Entropy of a five-colour plaquette model on the square lattice

Each site of the infinite square lattice has one of the colours a, b, c, d, e. Counting the distinct colours in it, each 2×2 block has Boltzmann weight 1 with one colour, three colours or four colours; and is otherwise forbidden. Bound κ = lim Z^(1/N), where Z sums these weights on a rectangle of N sites with free boundaries. The entropy per site is ln κ.

Bounds are rounded outwards (lower ones down, upper ones up). Gaps and percentages come from the printed numbers.

Let λₙ and μₙ be the growth factors of Z per row on an open strip and on a cylinder, with rows of n sites. Building Z column by column instead uses a matrix S that is symmetric, because the weights are mirror symmetric. Rayleigh's principle for S, with half of a strip as trial vector, gives κ^(n−m) ≥ λₙ/λₘ for odd m < n, and tr Sⁿ gives κⁿ ≤ μₙ for even n (Calkin–Wilf).

Each growth factor is the top eigenvalue of a transfer matrix T. Rows equivalent under spatial symmetry or any permutation of the states form one class. Entry (i, j) sums the weights of all rows of class j that can follow one of class i. Rows that are forbidden, or that nothing can follow, are left out.

Strip of 1, on a alone: λ₁ = 5.
Strip of 2, on aa, ab: T = [1 12; 3 18], so λ₂ = (19 + √433)/2 ≈ 19.904. Closing it changes nothing, so μ₂ = λ₂.
Strip of 3, on aaa, aab, aba, abc: T = [1 0 12 24; 0 12 12 33; 3 24 18 48; 2 22 16 49] maps (11, 16, 25, 24) to (887, 1284, 2019, 1950), so 1284/16 ≤ λ₃ ≤ 1950/24. Numerically, λ₃ ≈ 80.963.
Cylinder of 3, on aaa, aab, abc: T = [1 0 24; 0 21 30; 2 30 44] has the characteristic factor x³ − 66x² + 41x + 984, so μ₃ ≈ 65.139.
Strip of 4, on aaaa, aaab, aaba, aabb, aabc, abab, abac, abba, abbc, abca, abcd: T = [1 0 0 0 0 12 48 0 0 24 24; 0 3 9 0 18 12 57 0 0 24 42; 0 9 12 3 27 12 66 9 27 30 54; 0 0 6 0 12 6 42 6 21 18 42; 0 6 9 2 29 10 61 8 25 29 62; 3 24 24 6 60 18 96 12 36 42 84; 2 19 22 7 61 16 92 11 33 44 86; 0 0 18 6 48 12 66 3 6 30 60; 0 0 18 7 50 12 66 2 7 31 60; 2 16 20 6 58 14 88 10 31 44 88; 1 14 18 7 62 14 86 10 30 44 91] maps (12, 17, 24, 15, 23, 37, 36, 24, 24, 35, 35) to (3864, 5487, 7731, 4902, 7558, 12174, 11893, 7812, 7908, 11490, 11512), so 3864/12 ≤ λ₄ ≤ 11893/36. Numerically, λ₄ ≈ 328.75.
Cylinder of 4, on aaaa, aaab, aabb, aabc, abab, abac, abcd: T = [1 0 0 0 12 48 24; 0 12 0 36 12 57 36; 0 0 6 48 6 42 36; 0 12 8 71 10 58 56; 3 48 12 120 18 96 72; 2 38 14 116 16 87 76; 1 24 12 112 12 76 85] maps (10, 16, 14, 21, 35, 33, 31) to (2758, 4365, 3804, 5795, 9516, 9047, 8477), so 3804/14 ≤ μ₄ ≤ 5795/21. Numerically, μ₄ ≈ 274.18.

Each eigenvalue lies between a Rayleigh quotient and the largest ratio (Tv)ᵢ/vᵢ of a positive vector (Collatz–Wielandt), and what follows uses those enclosures unrounded, or the exact values. The table takes the best m, and gives the least gap so far in ln κ over the entropy, Δ ≈ 1.40 per site. The time at n = 5 includes finding μ₅.
n | m | κ ≥ | κ ≤ | gap/Δ | time
2 | 1 | 3.9808 | 4.4615 | 8.1% | <0.01 s
3 | 1 | 4.0239 | – | 7.4% | <0.01 s
4 | 3 | 4.0604 | 4.0692 | 0.15% | 0.02 s
5 | 3 | 4.0607 | – | 0.15% | 0.1 s
6 | 5 | 4.06102 | 4.06135 | 0.0058% | 0.6 s
7 | 5 | 4.06102 | – | 0.0058% | 0.7 s
8 | 7 | 4.061031 | 4.061047 | 0.00028% | 23 s

Parity matters here: λ₃/λ₂ = 4.0676 exceeds κ and μ₃^(1/3) = 4.024 is below κ.

Altogether 1.4014368 ≤ ln κ ≤ 1.4014409. Averaging each interaction independently, like Pauling, gives κ ≈ 5 × 97/125 = 3.8800, whose logarithm lies 3.3% of Δ below the lower bound.